A moment hierarchy for spins 5/2 on a 9-site fragment of the honeycomb lattice

All 9 sites have spin s = 5/2. H = Σ J Sᵢ·Sⱼ over 8 bonds:
J = 1 on 1–3, 2–3, 3–4, 4–5, 5–6, 6–8, 7–8, 8–9
It has 1.0×10⁷ states and 8 site symmetries. Enclose its ground-state energy E₀.

Bounds are rounded outwards (lower ones down, upper ones up). Gaps and percentages come from the printed bounds.

Luttinger–Tisza. As a matrix, J + diag(μ) ⪰ 0 for μ = 1 on {1,2,7,9}, 3 on {3,8} and 2 on {4,5,6}. Then H + ½Σ μSᵢ² is a sum of squares, and E₀ ≥ −½Σ μ s(s+1) = −½(4×1×8.75 + 2×3×8.75 + 3×2×8.75) ≥ −70.000. With s² instead, unentangled states have ⟨H⟩ ≥ −50.000.

Or split H into solvable pieces and their symmetry images, and add up the minima. S(A) sums the spins on the sites A:
  S₃·S(1,2,4) ≥ −(5/2)×(15/2 + 1) = −21.25; likewise S₈·S(6,7,9)
  S₅·S(4,6) ≥ −(5/2)×(5 + 1) = −15
So E₀ ≥ −2×21.25 − 15 = −57.5. Luttinger–Tisza's optimum would make S₃·S(1,2,4) ≈ −26.2, below its minimum.

From above, couple spins of sizes a and b to c (a ⊗ b → c), step by step. In a coupled state Sᵢ acts as gᵢS(A) (projection theorem), with g = 1 at first. Joining A to B adds the energy K times the product S(A)·S(B), where K = Σ J gᵢgⱼ over the bonds between them:
  Align S(1,2,4) to 15/2: g = 1/3.
  Align S(6,7,9) to 15/2: g = 1/3.
  S(6,7,9) with S₈, 15/2 ⊗ 5/2 → 5: product (30 − 63.75 − 8.75)/2 = −21.25, K = 3×1×(1/3) = 1, energy −21.25; g scales by (63.75 − 21.25)/30 = 17/12 and −5/12.
  S(1,2,4) with S₃, 15/2 ⊗ 5/2 → 5: product (30 − 63.75 − 8.75)/2 = −21.25, K = 3×1×(1/3) = 1, energy −21.25; g scales by (63.75 − 21.25)/30 = 17/12 and −5/12.
  S(1,2,3,4) with S(6,7,8,9), 5 ⊗ 5 → 10: product (110 − 30 − 30)/2 = 25, K = 0, energy 0; g scales by 1/2 and 1/2.
  S(1,2,3,4,6,7,8,9) with S₅, 10 ⊗ 5/2 → 15/2: product (63.75 − 110 − 8.75)/2 = −27.5, K = 2×1×(17/72) = 17/36, energy −935/72.
So E₀ ≤ −2×21.25 − 935/72 = −3995/72, with S = 15/2.

Matrix-product states of spin 15/2 keeping 10 and 30 multiplets (0.6 s) certify E₀ ≤ −56.549 and −56.5507. From below, minimize ⟨H⟩ over moments that obey ⟨O†O⟩ ≥ 0 for O in a growing span of operators, and two commutator conditions that any ground state meets. Quadratics are Sᵢ·Sⱼ, Sᵢ×Sⱼ and the symmetric traceless tensors SᵢᵃSⱼᵇ (also with i = j). Gaps are relative to the best trial energy, −56.5507:
  the identity and the 9 spins, which is Luttinger–Tisza with the best μ (13 moments, <0.1 s): E₀ ≥ −70.000, gap 24%
  + quadratics on the 8 bonds (64 moments, <0.1 s): E₀ ≥ −57.487, gap 1.7%
  + quadratics on 17 pairs within distance 2 (130 moments, <0.1 s): E₀ ≥ −56.714, gap 0.29%
  + quadratics on all 36 pairs (181 moments, 0.2 s): E₀ ≥ −56.623, gap 0.13%
  + ⟨[H, Sᵢ·Sⱼ×Sₖ]⟩ = 0 (181 moments, 0.1 s): E₀ ≥ −56.615, gap 0.11%
  + ⟨[O†, [H, O]]⟩ ≥ 0 (181 moments, 0.5 s): E₀ ≥ −56.605, gap 0.096%
  + Sᵢ(Sⱼ·Sₖ) and Sᵢ·Sⱼ×Sₖ on connected sites (361 moments, 0.5 s): E₀ ≥ −56.5560, gap 0.0094%
So −6.28400 ≤ E₀/9 ≤ −6.28341. Entanglement gains at least −50 + 56.5507 = 6.5507, and the enclosure's width, 0.0053, is 0.081% of that.

The quadratics gain 13.377 in reaching −56.623. That bound falls to −57.589 (7% of the gain lost) without Sᵢ·Sⱼ, falls to −65.830 (69% of the gain lost) without Sᵢ×Sⱼ and barely changes without the tensors.

Uncertified mean ⟨Sᵢ·Sⱼ⟩ in the last relaxation (trial state in brackets), for 29 of the 36 pairs:
  distance 1: −7.16 (−7.16) on 4 pairs like 1–3, −6.71 (−6.71) on 2 pairs like 3–4, −7.25 (−7.25) on 2 pairs like 4–5
  distance 2: 6.25 (6.25) on 2 pairs like 1–2, 5.97 (5.97) on 4 pairs like 1–4, 5.52 (5.52) on 2 pairs like 3–5, 5.91 (5.90) on 4–6
  distance 3: −5.65 (−5.65) on 4 pairs like 1–5
  distance 4: 5.51 (5.51) on 4 pairs like 1–6
  distance 5: −5.12 (−5.12) on 4 pairs like 1–8
The pieces' gap of 1.7% arises as the trial state's unrounded correlations give S₃·S(1,2,4) ≈ −21.02 against −21.25 and S₅·S(4,6) ≈ −14.50 against −15.

With ⟨H⟩ at most the trial energy, quadratics and commutators certify that in any ground state ⟨Sᵢ·Sⱼ⟩, averaged over the 2 pairs like 3–4, is in [−6.76, −6.65], below the unentangled limit −6.25. Likewise 62.1 ≤ S(S+1) ≤ 64.3, so the total spin is 15/2. As no loop is frustrated, Lieb–Mattis agrees.